Closed-walk bounds for the Γ-matrix Kitaev model on a partly triangle-decorated square-octagon lattice, K = (3, 1, 3)

Spins 3/2, each with five anticommuting Hermitian matrices Γ that square to 1, sit on the infinite square-octagon lattice with an extra site joined to both ends of each bond of one kind. Its 2D cell has six sites (A1 to A4, B1, B2), and A4(−1,0) is A4 shifted by (−1,0) cells. Each cell's ten bonds form three symmetry classes:
class 1, K₁ = 3: A1–A3, A1–A4(−1,0), A2–A3(0,−1), A2–A4(−1,−1) (original bonds, making squares)
class 2, K₂ = 1: A1–A2, A3–A4 (original bonds, making dimers)
class 3, K₃ = 3: A1–B1, A2–B1, A3–B2, A4–B2 (making three-site paths)
A site uses a different Γ for each of its bonds in H = Σ K ΓᵢΓⱼ. Bound the ground-state energy per site, e, without assuming a flux sector.

Bounds are rounded outwards (lower ones down, upper ones up). Gaps come from the printed bounds.

Kitaev's mapping turns H into free Majorana fermions with conserved bond signs uᵢⱼ = −uⱼᵢ = ±1. For the best signs, e = −⟨|ε|⟩/2, averaged over the eigenvalues ε of Mᵢⱼ = iKuᵢⱼ. Row sums show |ε| ≤ 10. The moments μₙ = ⟨εⁿ⟩ count closed walks, and odd loops cancel against their reverses. Let w₁, w₂ be the mean product of iu around these loops, from −1 (π flux) to 1:
w₁: A1–A3–A2(0,1)–A4(−1,0), one square a cell
w₂: A1–A2–A3(0,−1)–A4(0,−1)–A2(1,0)–A1(1,0)–A4–A3, one octagon a cell
With ΣK² = 28 at A1 and 18 at B1,
  μ₂ = 74/3
  μ₄ = 3134/3 + 108w₁
  μ₆ = 154982/3 + 12312w₁
  μ₈ = 8269202/3 + 1020816w₁ + 216w₂

Cauchy–Schwarz gives e ≥ −√μ₂/2 ≥ −2.4833. An even polynomial that touches t = |ε| from above at 3 and 7 uses more:
  53361 + 9223t² − 137t⁴ + t⁶ − 42000t = (t − 3)²(t − 7)²(121 + 20t + t²) ≥ 0.
Averaging gives 42000⟨|ε|⟩ ≤ 189403 − 2484w₁, which is at most 191887, at w₁ = −1. So e ≥ −191887/84000 > −2.2844.

For a trial sector, take u = 1 along each bond as listed, but −1 on A2–A4(−1,−1), A1–A2, A2(0,1)–A4(−1,0) and A3(0,1)–A4(0,1), repeated by (1,1) and (1,−1). Then w₁ = −1 and w₂ = −1, and this sector has μ₄ = 2810/3 and μ₆ = 118046/3. Hölder's inequality gives e ≤ −√(μ₂³/μ₄)/2 ≤ −2.0014, and polynomials under |ε| of degree 8, 12, 16 and 60 give −2.1250, −2.1728, −2.2023 and −2.2232. An uncertified band sum is −2.2240.

Any even polynomial above |ε| on [0, 10] bounds e from below once every loop is given its worst flux. A linear program picks one of each degree, and Sturm's theorem checks it. The last two columns describe the uncertified optimum, and like the gap they use the loop relations.
degree | loop types | e ≥ | with loop relations | relative gap to −2.2232 | touches at t | w₁, w₂
2 | 0 | −2.4833 | −2.4833 | 12% | 5.0 | –
4 | 1 | −2.4035 | −2.4035 | 8.1% | 4.5, 10.0 | −1
6 | 1 | −2.2761 | −2.2761 | 2.4% | 2.6, 6.5 | −1
8 | 2 | −2.2658 | −2.2658 | 1.9% | 2.4, 6.4, 10.0 | −1, −1
10 | 6 | −2.2410 | −2.2405 | 0.78% | 1.8, 5.4, 7.0 | −0.97, 1
12 | 13 | −2.2394 | −2.2381 | 0.67% | 1.7, 5.1, 6.9, 10.0 | −1, 1
14 | 26 | −2.2368 | −2.2320 | 0.40% | 1.5, 4.5, 6.3, 7.2 | −0.98, −0.98
16 | 64 | −2.2342 | −2.2310 | 0.35% | 1.5, 4.2, 6.0, 7.0, 10.0 | −0.99, −0.99
18 | 197 | −2.2330 | −2.2297 | 0.29% | 1.4, 3.8, 5.6, 6.8, 7.4 | −0.99, −0.99
The 6004 loop relations at degree 18 are among the linear inequalities that follow when two loops' signs fix that of a third.

The best lower bound is the table's entry for degree 18 with loop relations, from a separate polynomial that isn't printed. So −2.2297 ≤ e ≤ −2.2232. At degree 18 with the loop relations, w₁ ≥ −0.8 would force e ≥ −2.2230, so over 90% of those squares have π flux. The 0.0065 between the bounds is too wide for this energy argument to fix the sign of w₂.